Delsarte–Yudin bounds for 17 axes on ℝP² with the softened repulsion 1/(r² + 0.12)

N = 17 undirected axes in ℝ³ act as classical particles. Two at an angle θ have the distance r = sin θ. The energy E sums 1/(r² + 0.12) over all 136 pairs, and E₀ is its minimum.

Bounds are rounded outwards (lower ones down, upper ones up). Gaps come from the printed bounds.

With t = cos²θ, a pair has f(t) = 1/(1.12 − t). The zonal polynomials of ℝP² are P₁ = (3t − 1)/2, P₂ = (35t² − 30t + 3)/8, P₃ = (231t³ − 315t² + 105t − 5)/16, P₄ = (6435t⁴ − 12012t³ + 6930t² − 1260t + 35)/128, P₅ = (46189t⁵ − 109395t⁴ + 90090t³ − 30030t² + 3465t − 63)/256, … By the addition theorem, each structure factor S_k = 1 + (2/17) Σ_pairs P_k(t) is a sum of squares. For h = Σ c_k P_k,
E = 144.5 c₀ − 8.5 h(1) + Σ_pairs (f − h) + 8.5 Σ_(k≥1) c_k S_k,
so E₀ ≥ 144.5 c₀ − 8.5 h(1) if h ≤ f and c₁, c₂, … ≥ 0.

Where should h touch f? The uniform moments are ⟨t^j⟩ = 1/3, 1/5, 1/7, 1/9, 1/11, … If S₁ to S_m vanished, a particle's 16 partners would have Σ t^j = 17⟨t^j⟩ − 1 = 14/3, 12/5, 10/7, 8/9, 6/11, … up to j = m. Rule m, the Gauss or Radau quadrature for these sums, puts w partners at each root t of a polynomial. As f's derivatives are nonnegative, its Hermite interpolant there is an h ≤ f. Each has c_k ≥ 0, and proves E₀ ≥ 8.5 Σ w f. The last column is the rule's own 1 + Σ w P_(m+1)(t), which no real configuration can make negative. All entries are calculated from the unrounded t and w.
m | polynomial | t (w) | f(t) | lower bound | S_(m+1)
1 | 24t − 7 | 7/24 (16) | 1.207 | 164.1 | −4.5
2 | t(35t − 18) | 0 (6.93), 18/35 (9.07) | 0.8929, 1.651 | 179.89 | −2.8
3 | 385t² − 270t + 21 | 0.089 (9.8), 0.612 (6.2) | 0.9700, 1.969 | 184.549 | −0.90
4 | t(441t² − 350t + 45) | 0 (3.22), 0.161 (7.24), 0.632 (5.53) | 0.8929, 1.043, 2.050 | 185.105 | 2.6
At m = 5, 231t³ − 105t + 10 has a root outside (0, 1). Rule 4 has S₆ = 3.3, S₇ = −2.3, S₈ = 1.7, S₉ = 0.46, S₁₀ = 2.0.

For an explicit h of degree 4, round the nodes to 0, 0.15, 0.15, 0.65, 0.65 (doubled where h is tangent). Calculated unrounded and shown to 5 decimals, f's divided differences are
order 0: 0.89286, 1.03093, 1.03093, 2.12766, 2.12766
order 1: 0.92047, 1.06281, 2.19346, 4.52694
order 2: 0.94894, 2.2613, 4.66694
order 3: 2.01902, 4.81128
order 4: 4.29579
h = 0.89286 + 0.92047t + 0.94894t(t − 0.15) + 2.01902t(t − 0.15)² + 4.29579t(t − 0.15)²(t − 0.65)
= 0.89286 + 0.76073t + 1.27757t² − 2.06198t³ + 4.29579t⁴
= 1.58469 + 1.99097 P₁ + 1.09126 P₂ + 0.41259 P₃ + 0.08545 P₄.
Here f − h = t(t − 0.15)²(t − 0.65)² f⁽⁵⁾(ξ)/120 ≥ 0, h(1) = 5.165 and E₀ ≥ 185.08.

Rule 4 violates S₇ ≥ 0. Linear programs go further, with h ≤ f proved in interval arithmetic.
degree | k > 4 held at S_k ≈ 0 | nearest shells t (w) with w ≥ 0.01, uncertified | lower bound | next S_k ≤ −0.002 (k ≤ 18) | seconds
7 | 7 | 0.033 (5.38), 0.203 (5.22), 0.636 (5.39) | 185.153 | S₈ = −1.1 | 0.05
8 | 7, 8 | 0.09 (5.8), 0.265 (2.95), 0.638 (5.27) | 185.179 | S₁₁ = −0.21 | 0.06
11 | 7, 8, 11 | 0.093 (5.73), 0.267 (2.88), 0.638 (5.27) | 185.180 | – | 0.06

The best of 1000 numerical descents has, numerically, the point group D4h, 5 kinds of site (4 + 4 + 4 + 4 + 1) and the Delaunay coordinations 4 (×1), 5 (×4), 6 (×12), with t from 0 to 0.694. Its verified energy gives 185.180 ≤ E₀ ≤ 185.404. Random positions average 229.00, so the correlation energy (the amount that the upper bound saves) is 43.60. Relative to the correlation energy, the gap is 49% at degree 1, 13% at 2, 2.0% at 3, 0.69% at 4, 0.58% at 7, 0.52% at 8 and 0.51% at 11.

Of the remaining gap of 0.224, Σ (f − h) supplies 42.0% (all shares are uncertified, and from unrounded values). Here the trial's pairs are assigned to the relaxed optimum's nearest shell in t:
r | partners, relaxed | partners, trial | share of gap
0.602 | 5.27 | 5.65 | 40.8%
0.856 | 2.88 | 2.59 | 0.9%
0.952 | 5.73 | 5.18 | 0.2%
0.999 | 2.12 | 2.59 | 0.1%
The S_k supply 58.0%. Forbidding P_k at degree 11 adds the last column to the relative gap. A 0 means zero within the solvers' tolerance.
k | c_k | relaxed S_k | trial S_k | share of gap | loss
1 | 1.98 | 0 | 8.4×10⁻⁸ | under 0.1% | 133%
2 | 1.08 | 0 | 0.0026 | 10.7% | 41%
3 | 0.407 | 0 | 0.010 | 15.9% | 10%
4 | 0.0893 | 0 | 0.043 | 14.6% | 1.3%
5 | 0 | 2.9 | 3.1 | 0% | 0
6 | 0 | 1.9 | 1.2 | 0% | 0
7 | 0.00709 | 0 | 0.47 | 12.6% | 0.17%
8 | 0.00369 | 0 | 0.24 | 3.3% | 0.062%
9 | 0 | 0.46 | 0.98 | 0% | 0
10 | 0 | 3.5 | 1.8 | 0% | 0
11 | 0.000238 | 0 | 1.0 | 0.9% | 0.00092%

No slack term can exceed the gap, so a ground state has every r ≥ 0.4 (by interval bounds on the last f − h; the trial's least is 0.553) and S₁ ≤ 0.224/(8.5c₁) ≤ 0.014.